Anticommuting sets for an Ising–XXZ model on two triangles that share a side

Each site has a spin ½ with Pauli matrices X, Y, Z, and a string is a product of these. Enclose the lowest eigenvalue E₀ of
  (a) H = Z₁Z₂ + Z₁Z₃ − 3Z₂Z₃ + Z₂Z₄ + Z₃Z₄ + X₁X₃ + Y₁Y₃ + X₂X₄ + Y₂Y₄
  (b) H = Z₁Z₂ + Z₁Z₃ + Z₂Z₃ + Z₂Z₄ + Z₃Z₄ + 3X₂X₃ + 3Y₂Y₃
  (c) H = Z₁Z₂ + 2Z₁Z₃ + 2Z₂Z₃ + Z₂Z₄ + 2Z₃Z₄ + 2X₁X₃ + 2Y₁Y₃ + 2X₂X₄ + 2Y₂Y₄

Bounds are rounded outwards (lower ones down, upper ones up). Percentages come from the rounded numbers as printed.

(a) Giving each term its own lowest eigenvalue, E₀ ≥ −11. These terms anticommute:
  Z₁Z₂ with X₁X₃, Y₁Y₃, X₂X₄, Y₂Y₄
  Z₂Z₃ with X₁X₃, Y₁Y₃, X₂X₄, Y₂Y₄
  Z₃Z₄ with X₁X₃, Y₁Y₃, X₂X₄, Y₂Y₄
A sum Σ aP of mutually anticommuting strings squares to Σ a², so it is at least −√(Σ a²). Splitting the terms into such groups,
  Z₁Z₂ + X₁X₃ ≥ −√(1 + 1) = −√2
  −3Z₂Z₃ + Y₁Y₃ ≥ −√(9 + 1) = −√10
  X₂X₄ + Z₃Z₄ ≥ −√(1 + 1) = −√2
  Z₁Z₃ + Z₂Z₄ + Y₂Y₄ ≥ −3 (term by term)
and E₀ ≥ −3 − 2√2 − √10 ≥ −8.9908.

Putting a = ⟨P⟩ gives Σ⟨P⟩² ≤ 1 on any such set. These inequalities can be added with weights, even where the sets overlap. The weighted sets
  4 × {Z₁Z₂, X₁X₃}
  3 × {Z₁Z₃}
  1 × {Z₂Z₃, X₁X₃}
  5 × {Z₂Z₃, Y₁Y₃}
  5 × {Z₂Z₃, X₂X₄}
  3 × {Z₂Z₄}
  1 × {Z₂Z₃, Y₂Y₄}
  4 × {Z₃Z₄, Y₂Y₄}
add up to 4⟨Z₁Z₂⟩² + 3⟨Z₁Z₃⟩² + 12⟨Z₂Z₃⟩² + 3⟨Z₂Z₄⟩² + 4⟨Z₃Z₄⟩² + 5⟨X₁X₃⟩² + 5⟨Y₁Y₃⟩² + 5⟨X₂X₄⟩² + 5⟨Y₂Y₄⟩² ≤ 26. By Cauchy–Schwarz, with each squared coupling divided by its coefficient in that sum,
  ⟨H⟩² ≤ 26·(1/4 + 1/3 + 9/12 + 1/3 + 1/4 + 1/5 + 1/5 + 1/5 + 1/5) = 2119/30,
so E₀ ≥ −8.4044.

For an upper bound, start from the uniform mixture with Z₁Z₂ = Z₃Z₄ = −1, Z₂Z₃ = 1. With c = cos θ and s = sin θ, U = exp(iθG/2) has U†PU = cP + i·sPG if P anticommutes with G. Apply U in turn for
  G = Y₁Z₂X₃, c₁ = 12/13, s₁ = −5/13
  G = X₂Z₃Y₄, c₂ = 24/25, s₂ = −7/25
Only products of the fixed strings have nonzero means in the starting state, so ⟨Z₁Z₂⟩ = ⟨Z₃Z₄⟩ = −c₁c₂ = −288/325, ⟨Z₁Z₃⟩ = ⟨Z₂Z₄⟩ = −1, ⟨Z₂Z₃⟩ = c₁c₂ = 288/325, ⟨X₁X₃⟩ = ⟨Y₁Y₃⟩ = s₁c₂ = −24/65, ⟨X₂X₄⟩ = ⟨Y₂Y₄⟩ = c₁s₂ = −84/325. This gives ⟨H⟩ = −288/325 − 1 − 3·(288/325) − 1 − 288/325 − 24/65 − 24/65 − 84/325 − 84/325 = −2498/325 ≤ −7.6861.

Hence −8.4044 ≤ E₀ ≤ −7.6861, a gap of 9.3% of the trial energy's depth below the spectrum's mean (at 0). Numerically (uncertified) E₀ ≈ −8.4031, so the upper bound has over 99% of the slack. In the numerical ground state the sets have Σ⟨P⟩² ≈ 1.00, 1.00, 1.00, 1.00, 1.00, 1.00, 1.00, 1.00. Equality in the bound would need, among other things, ⟨Z₁Z₃⟩ ≈ −1.03 and ⟨Z₂Z₄⟩ ≈ −1.03, where that state has −1.00 and −1.00.

(b) Term by term, E₀ ≥ −11. These terms anticommute:
  Z₁Z₂ with X₂X₃, Y₂Y₃
  Z₁Z₃ with X₂X₃, Y₂Y₃
  Z₂Z₄ with X₂X₃, Y₂Y₃
  Z₃Z₄ with X₂X₃, Y₂Y₃
Grouping the terms,
  3X₂X₃ + Z₁Z₃ ≥ −√(9 + 1) = −√10
  3Y₂Y₃ + Z₂Z₄ ≥ −√(9 + 1) = −√10
  Z₁Z₂ + Z₂Z₃ + Z₃Z₄ ≥ −3 (term by term)
and E₀ ≥ −3 − 2√10 ≥ −9.3246.

The weighted sets
  2 × {Z₁Z₂, X₂X₃}
  2 × {Z₁Z₃, X₂X₃}
  1 × {Z₂Z₃}
  2 × {Z₂Z₄, Y₂Y₃}
  2 × {Z₃Z₄, Y₂Y₃}
add up to 2⟨Z₁Z₂⟩² + 2⟨Z₁Z₃⟩² + ⟨Z₂Z₃⟩² + 2⟨Z₂Z₄⟩² + 2⟨Z₃Z₄⟩² + 4⟨X₂X₃⟩² + 4⟨Y₂Y₃⟩² ≤ 9. By Cauchy–Schwarz,
  ⟨H⟩² ≤ 9·(1/2 + 1/2 + 1 + 1/2 + 1/2 + 9/4 + 9/4) = 135/2,
so E₀ ≥ −3√30/2 ≥ −8.2159.

For an upper bound, take the uniform mixture with X₂X₃ = Y₂Y₃ = −1. Only products of the fixed strings have nonzero means, so ⟨Z₁Z₂⟩ = ⟨Z₁Z₃⟩ = ⟨Z₂Z₄⟩ = ⟨Z₃Z₄⟩ = 0, ⟨Z₂Z₃⟩ = −1. This gives ⟨H⟩ = −1 + 3·(−1) + 3·(−1) = −7.

Hence −8.2159 ≤ E₀ ≤ −7, a gap of 17% of the trial energy's depth below the spectrum's mean (at 0). Numerically E₀ ≈ −7.0000, so the lower bound has all of the slack.

(c) Term by term, E₀ ≥ −16. These terms anticommute:
  Z₁Z₂ with X₁X₃, Y₁Y₃, X₂X₄, Y₂Y₄
  Z₂Z₃ with X₁X₃, Y₁Y₃, X₂X₄, Y₂Y₄
  Z₃Z₄ with X₁X₃, Y₁Y₃, X₂X₄, Y₂Y₄
Grouping the terms,
  Z₁Z₂ + 2X₁X₃ ≥ −√(1 + 4) = −√5
  2Z₂Z₃ + 2Y₁Y₃ ≥ −√(4 + 4) = −2√2
  2Z₃Z₄ + 2Y₂Y₄ ≥ −√(4 + 4) = −2√2
  2Z₁Z₃ + 2X₂X₄ + Z₂Z₄ ≥ −5 (term by term)
and E₀ ≥ −5 − 4√2 − √5 ≥ −12.8930.

The weighted sets
  4 × {Z₁Z₂, X₁X₃}
  4 × {Z₁Z₃}
  1 × {Z₂Z₃, X₁X₃}
  5 × {Z₂Z₃, Y₁Y₃}
  2 × {Z₂Z₃, X₂X₄}
  2 × {Z₂Z₄}
  3 × {Z₃Z₄, X₂X₄}
  5 × {Z₃Z₄, Y₂Y₄}
add up to 4⟨Z₁Z₂⟩² + 4⟨Z₁Z₃⟩² + 8⟨Z₂Z₃⟩² + 2⟨Z₂Z₄⟩² + 8⟨Z₃Z₄⟩² + 5⟨X₁X₃⟩² + 5⟨Y₁Y₃⟩² + 5⟨X₂X₄⟩² + 5⟨Y₂Y₄⟩² ≤ 26. By Cauchy–Schwarz,
  ⟨H⟩² ≤ 26·(1/4 + 4/4 + 4/8 + 1/2 + 4/8 + 4/5 + 4/5 + 4/5 + 4/5) = 1547/10,
so E₀ ≥ −12.4379.

For an upper bound, take the state with X₁X₃ = Z₁Z₃ = X₂X₄ = Y₂Y₄ = −1. Then ⟨Z₁Z₂⟩ = ⟨Z₂Z₃⟩ = ⟨Z₃Z₄⟩ = 0, ⟨Z₂Z₄⟩ = ⟨Y₁Y₃⟩ = −1. This gives ⟨H⟩ = 2·(−1) − 1 + 2·(−1) + 2·(−1) + 2·(−1) + 2·(−1) = −11.

Hence −12.4379 ≤ E₀ ≤ −11, a gap of 13% of the trial energy's depth below the spectrum's mean (at 0). Numerically E₀ ≈ −11.0623, so the lower bound has 96% of the slack. In the ground state the sets have Σ⟨P⟩² ≈ 1.00, 1.00, 1.00, 1.00, 1.00, 1.00, 1.00, 1.00. Equality in the bound would need, among other things, ⟨Z₂Z₃⟩ ≈ −0.52, ⟨Z₃Z₄⟩ ≈ −0.52 and ⟨Z₁Z₂⟩ ≈ −0.52, where that state has 0.12, −0.12 and −0.12.